Extinction rate of a population with infection, pair annihilation and pair reproduction

Each site of an infinite chain is empty (0) or holds a particle (1). Strings of adjacent sites change as follows:
1 → 0 at rate 1
10 → 11 and 01 → 11 at rate 0.25 each
11 → 00 at rate 1.5
110 → 111 and 011 → 111 at rate 0.5 each
Bound the gap α above the empty state: the supremum of the rates at which the mean particle number decays exponentially from every finite start.

Bounds are rounded outwards (lower ones down, upper ones up). Percentages come from the printed bounds.

Let [w] count the occurrences of a pattern w, with * for any site, and let a prime denote the expected rate of change. Empty sites can be eliminated, as in [10] = [1] − [11]. Then
[1]′ = −0.5[1] − 2.5[11] − [111]
[11]′ = 0.5[1] − 3[11] + 0.5[1*1] − 4.5[111] + 0.5[1*11] + 0.5[11*1] − [1111]
[111]′ = 1.5[11] + 0.5[1*1] − 8[111] + 0.75[1*11] + 0.75[11*1] − 4.5[1111] + [11*11] − [11111]

Lower bounds. These equations need not close. It is enough to find a combination F, at least a multiple of the particle number, with F′ ≤ −γF in every finite configuration; then α ≥ γ.
- F = [1] has F′ = −0.5[1] − 2.5[11] − [111]. On the configurations 1, 11, 101, 111, 1001, 1011, 1101, 1111, −F′/F is 0.50, 1.75, 0.50, 2.50, 0.50, 1.33, 1.33, 2.88. In general −F′ − 0.5F = 2.5[11] + [111] ≥ 0, so α ≥ 0.5.
- F = 20[1] − 11[11] = 9[1] + 11[01] has F′ = −15.5[1] − 17[11] − 5.5[1*1] + 29.5[111] − 5.5[1*11] − 5.5[11*1] + 11[1111]. On the configurations 1, 11, 101, 111, 1001, 1011, 1101, 1111, −F′/F is 0.78, 1.66, 0.91, 1.49, 0.78, 1.52, 1.52, 1.38. In general −F′ − 0.77F = 0.1[1] + 1.47[11] + 24[011] + 5.5[101] + 5.5[1011] + 5.5[1101] ≥ 0, so α ≥ 0.77.
- F = 10[1] − 9[11] + 4[111] = 5[1] + [01] + 4[010] has F′ = −9.5[1] + 8[11] − 2.5[1*1] − 1.5[111] − 1.5[1*11] − 1.5[11*1] − 9[1111] + 4[11*11] − 4[11111]. On the configurations 1, 11, 101, 111, 1001, 1011, 1101, 1111, −F′/F is 0.95, 1.00, 1.08, 1.03, 0.95, 1.17, 1.17, 1.62. In general −F′ − 0.95F = 0.55[11] + 1.5[101] + 0.2[111] + [1010] + 12[1111] + 2.5[01011] + 1.5[11010] ≥ 0, so α ≥ 0.95.

Upper bounds. Ending the process once its particles span more than 3 sites only speeds the decay. The shapes 1, 11, 101, 111 then have the generator G = [[−1.5,0.5,0,0], [2,−5,0,1.5], [2,0,−3,0.5], [3,2,1,−7.5]]. The vector f = (13, 11, 16, 12) has −Gf = (14, 11, 16, 13) ≤ 1.09f, so α ≤ 1.09. Widths 2, 4, 6, 9, 12 with f optimized give 1.24, 1.012, 0.9832, 0.97938, 0.979231 (the last in 4 s).

An F with F′ ≥ −γF likewise gives α ≤ γ. Linear programs over the patterns up to each length, verified in integers, give:
length | α ≥ | α ≤ | seconds
1 | 0.500 | 4.00 | 0.2
2 | 0.781 | 2.10 | 0.2
3 | 0.962 | 1.16 | 0.2
4 | 0.9759 | 1.010 | 0.2
5 | 0.97904 | 0.9881 | 0.3
6 | 0.979200 | 0.9820 | 0.7
8 | 0.979220 | 0.97951 | 16

So 0.979220 ≤ α ≤ 0.979231, a width of 0.0011% of the upper bound. Counts of single sites reach 51% of the upper bound.